An electron in a fourfold-symmetric island with 9 facets

In nm, the crystal is cut out by z ≥ 0, x + y ≤ 7 and x + 2z ≤ 8, with their images under x → −x, y → −y and x ↔ y. Bound the lowest eigenvalue λ of the continuum −∇² with hard walls, and the confinement energy 38.1λ/m meV for an effective mass of m = 0.2 electron masses.

Bounds are rounded outwards (lower ones down, upper ones up). Gaps, percentages and energies in meV come from the printed bounds.

facet | copies | corners | area | distance from (0, 0, 2) | copies×area/distance
z = 0 | 1 | (0, −7, 0), (7, 0, 0), (0, 7, 0), (−7, 0, 0) | 98 | 2 | 49
x + y = 7 | 4 | (7, 0, 1/2), (7, 0, 0), (0, 7, 0), (0, 7, 1/2), (7/2, 7/2, 9/4) | 77√2/8 | 7√2/2 | 11
x + 2z = 8 | 4 | (7/2, −7/2, 9/4), (7, 0, 1/2), (7/2, 7/2, 9/4), (0, 0, 4) | 49√5/4 | 4√5/5 | 245/4

The volume is 196/3 + 539/6 + 196/3 = 441/2, and a ball of that volume has a lower level (Faber–Krahn), so λ ≥ 0.7026. A trial state that is constant on scaled copies of the surface gives λ ≤ π²Σ(area/distance)/(3×volume) ≈ π²×121.25/(3×220.50), at most 1.810.

The section at height z has the area S = 98 for 0 ≤ z ≤ 1/2, 94 + 16z − 16z² for 1/2 ≤ z ≤ 9/4 and 256 − 128z + 16z² for 9/4 ≤ z ≤ 4. By Faber–Krahn in the plane it costs at least V = (2.4048255…)²π/S, so the lowest level of −f″ + Vf is a lower bound. With each slab's least V, integrate −f″ + Vf = 1.01f downwards from f(4) = 0:

down to z | largest S | V ≥ | −f′/f
3.75 | 1.000 | 18.1 | 5.33
3.5 | 4.000 | 4.54 | 2.74
3.25 | 9.000 | 2.01 | 1.79
3 | 16.00 | 1.13 | 1.26
2.75 | 25.00 | 0.726 | 0.901
2.5 | 36.00 | 0.504 | 0.630
2.25 | 49.00 | 0.370 | 0.403
2 | 62.00 | 0.293 | 0.201
1.75 | 73.00 | 0.248 | 0.0068
1.5 | 82.00 | 0.221 | −0.193
1.25 | 89.00 | 0.204 | −0.419
1 | 94.00 | 0.193 | −0.702
0.75 | 97.00 | 0.187 | −1.11
0.5 | 98.00 | 0.185 | −1.84
0.25 | 98.00 | 0.185 | −3.84
0 | 98.00 | 0.185 | −179

With no node, λ ≥ 1.01. Among states even under x → −x and y → −y, Liu's Crouzeix–Raviart bound (15333 faces) puts the first two levels above 1.16 and 2.01. Given the second, Lehmann–Goerisch turns each Ritz upper bound into a lower one, here with polynomials on 66 tetrahedra:

degree | functions | lower | upper | gap/upper | time
2 | 74 | 1.23 | 1.39 | 12% | 10 ms
3 | 264 | 1.3268 | 1.3349 | 0.61% | 30 ms
4 | 644 | 1.3314 | 1.3327 | 0.098% | 60 ms
6 | 2238 | 1.33217 | 1.33239 | 0.017% | 0.6 s

With 1.33217 ≤ λ ≤ 1.33239, the energy is 253.778 to 253.821 meV, of which Faber–Krahn proves 53% and the slices 76%. The lowest level that is odd under x → −x lies in [1.9404, 1.9432], by the same method, so it is 115.82 to 116.41 meV higher.